Casimir bounds for a Heisenberg magnet on a graph of eight sites and ten bonds

Site i has spin sᵢ and spin vector Sᵢ (ħ = 1). Enclose the lowest eigenvalue E₀ of
  (a) H = S₁·S₂ + S₁·S₃ + 4S₂·S₄ + 4S₃·S₅ + S₃·S₆ + S₃·S₇ + 4S₄·S₆ + 4S₄·S₇ + S₄·S₈ + 4S₅·S₈, with all spins 1
  (b) H = 3S₁·S₂ + 3S₁·S₃ + 2S₂·S₄ + 2S₃·S₅ + S₃·S₆ + S₃·S₇ + S₄·S₆ + S₄·S₇ + 2S₄·S₈ + S₅·S₈, with all spins 1/2
  (c) H = S₁·S₂ + 2S₁·S₃ + 2S₂·S₄ + 2S₃·S₅ + 2S₃·S₆ + 2S₃·S₇ + 2S₄·S₆ + 2S₄·S₇ + 2S₄·S₈ + S₅·S₈, with all spins 1/2

Bounds are rounded outwards (lower ones down, upper ones up). Percentages come from the rounded numbers as printed.

(a) Giving each term its own lowest eigenvalue, E₀ ≥ −50. Larger blocks can do better, and the addition of angular momenta solves some of them.

If the spins of two groups of sites add up to p ≥ q, the scalar product of their spin vectors is at least −q(p + 1). Allowing stars (a site with some of its neighbours), write H as the sum of the left sides in
  S₁·S₂ ≥ −1·2 = −2
  S₅·S₈ ≥ −2
  S₃·(S₁ + S₅ + S₆ + S₇) ≥ −1·5 = −5
  3S₄·(S₂ + S₆ + S₇) ≥ −3·1·4 = −12
  S₄·(S₂ + S₆ + S₇ + S₈) ≥ −5
  3S₅·(S₃ + S₈) ≥ −3·1·3 = −9
The shared terms add up: 1 + 3 = 4 for S₅·S₈, S₃·S₅; 3 + 1 = 4 for S₂·S₄, S₄·S₆, S₄·S₇. So E₀ ≥ −35. Allowing bipartite blocks (two groups with every bond between them) gains nothing.

For an upper bound, take the state with
  S₂ + S₆ + S₇ (spin 3) and S₁ + S₄ (spin 2) coupled to spin 1 up, with scalar product −8 and ⟨S₁ᶻ⟩ = ⟨S₄ᶻ⟩ = −1/2, ⟨S₂ᶻ⟩ = ⟨S₆ᶻ⟩ = ⟨S₇ᶻ⟩ = 2/3
  S₃ + S₈ (spin 2) and S₅ coupled to spin 1 down, with scalar product −3 and ⟨S₃ᶻ⟩ = ⟨S₈ᶻ⟩ = −3/4, ⟨S₅ᶻ⟩ = 1/2
In a group of sites at its largest spin p, Sᵢ acts as sᵢ/p times the group's spin, and an inner bond gives sᵢsⱼ. The moments follow from a rule: if spins p and q are coupled to total spin S with Sᶻ = S, the first has the mean z component [S(S+1) + p(p+1) − q(q+1)]/(2S + 2). A bond between separate factors of the state gives ⟨Sᵢᶻ⟩⟨Sⱼᶻ⟩. This gives ⟨H⟩ = −4/3 + (−1/2)·(−3/4) + 4·(−4/3) + 4·(−3/2) + (−3/4)·(2/3) + (−3/4)·(2/3) + 4·(−4/3) + 4·(−4/3) + (−1/2)·(−3/4) + 4·(−3/2) = −355/12 ≤ −29.5833.

Hence −35 ≤ E₀ ≤ −29.5833, a gap of 18% of the trial energy's depth below the spectrum's mean (at 0). Numerically (uncertified) E₀ ≈ −30.7332, so the lower bound has 79% of the slack.

(b) Term by term, E₀ ≥ −51/4.

Allowing stars, write H as the sum of the left sides in
  S₁·S₂ ≥ −(1/2)·(3/2) = −3/4
  S₁·(S₂ + S₃) ≥ −(1/2)·2 = −1
  S₂·(S₁ + S₄) ≥ −1
  S₃·(S₁ + S₅) ≥ −1
  S₃·(S₁ + S₅ + S₆ + S₇) ≥ −(1/2)·3 = −3/2
  S₄·(S₂ + S₆ + S₇ + S₈) ≥ −3/2
  S₈·(S₄ + S₅) ≥ −1
Here 1 + 1 + 1 = 3 for S₁·S₂, S₁·S₃; 1 + 1 = 2 for S₂·S₄, S₃·S₅, S₄·S₈. So E₀ ≥ −31/4 = −7.75. Allowing bipartite blocks gains nothing.

For an upper bound, take 3a + 2b + c, where a = (1,2)(3,5)(4,8)(6,7), b = (1,3)(2,4)(5,8)(6,7), c = (1,3)(2,5)(4,8)(6,7) are products of singlets (↑↓ − ↓↑)/√2. Between two of them, Sᵢ·Sⱼ is −3/4 or 3/4 times the overlap if their bonds link i to j in an odd or even number of steps, and otherwise 0. So
  ⟨a|H|a⟩ = (3/4)(−3 − 2 − 2) = −21/4
  ⟨a|b⟩ = 1/4, ⟨a|H|b⟩ = (3/16)(−3 − 3 − 2 − 2 − 2 − 1) = −39/16
  ⟨a|c⟩ = 1/2, ⟨a|H|c⟩ = (3/8)(−3 − 3 − 2 − 2) = −15/4
  ⟨b|H|b⟩ = (3/4)(−3 − 2 − 1) = −9/2
  ⟨b|c⟩ = 1/2, ⟨b|H|c⟩ = (3/8)(−3 − 2 − 2 − 1) = −3
  ⟨c|H|c⟩ = (3/4)(−3 − 2) = −15/4
and ⟨H⟩ = [9·(−21/4) + 12·(−39/16) + 6·(−15/4) + 4·(−9/2) + 4·(−3) − 15/4]/[9 + 12·(1/4) + 6·(1/2) + 4 + 4·(1/2) + 1] = −531/88 ≤ −6.0340.

Hence −7.75 ≤ E₀ ≤ −6.0340, a gap of 28% of the trial energy's depth below the spectrum's mean (at 0). Numerically E₀ ≈ −6.4064, so the lower bound has 78% of the slack.

(c) Term by term, E₀ ≥ −27/2.

Allowing stars, write H as the sum of the left sides in
  S₁·S₂ ≥ −3/4
  S₅·S₈ ≥ −3/4
  2S₃·(S₁ + S₅ + S₆ + S₇) ≥ −2·(1/2)·3 = −3
  2S₄·(S₂ + S₆ + S₇ + S₈) ≥ −3
So E₀ ≥ −15/2 = −7.5. Allowing bipartite blocks gains nothing.

For an upper bound, take a + 2b + 2c − d, where a = (1,2)(3,5)(4,6)(7,8), b = (1,2)(3,6)(4,7)(5,8), c = (1,2)(3,7)(4,6)(5,8), d = (1,7)(2,6)(3,5)(4,8). So
  ⟨a|H|a⟩ = (3/4)(−1 − 2 − 2) = −15/4
  ⟨a|b⟩ = 1/4, ⟨a|H|b⟩ = (3/16)(−1 − 2 − 2 − 2 − 2 − 2 + 2 − 1) = −15/8
  ⟨a|c⟩ = 1/2, ⟨a|H|c⟩ = (3/8)(−1 − 2 − 2 − 2 − 1) = −3
  ⟨a|d⟩ = 1/4, ⟨a|H|d⟩ = (3/16)(−1 + 2 − 2 − 2 + 2 − 2) = −9/16
  ⟨b|H|b⟩ = (3/4)(−1 − 2 − 2 − 1) = −9/2
  ⟨b|c⟩ = 1/2, ⟨b|H|c⟩ = (3/8)(−1 − 2 − 2 − 2 − 2 − 1) = −15/4
  ⟨b|d⟩ = −1/8, ⟨b|H|d⟩ = (−3/32)(−1 − 2 − 2 − 2 − 2 + 2 + 2 − 2 − 2 − 1) = 15/16
  ⟨c|H|c⟩ = (3/4)(−1 − 2 − 2 − 1) = −9/2
  ⟨c|d⟩ = 1/8, ⟨c|H|d⟩ = (3/32)(−1 + 2 + 2 − 2 + 2 − 2 − 2 + 2 − 2 − 1) = −3/16
  ⟨d|H|d⟩ = (3/4)(−2 − 2) = −3
and ⟨H⟩ = [−15/4 + 4·(−15/8) + 4·(−3) − 2·(−9/16) + 4·(−9/2) + 8·(−15/4) − 4·(15/16) + 4·(−9/2) − 4·(−3/16) − 3]/[1 + 4·(1/4) + 4·(1/2) − 2·(1/4) + 4 + 8·(1/2) − 4·(−1/8) + 4 − 4·(1/8) + 1] = −251/44 ≤ −5.7045.

Hence −7.5 ≤ E₀ ≤ −5.7045, a gap of 31% of the trial energy's depth below the spectrum's mean (at 0). Numerically E₀ ≈ −5.9670, so the lower bound has 85% of the slack.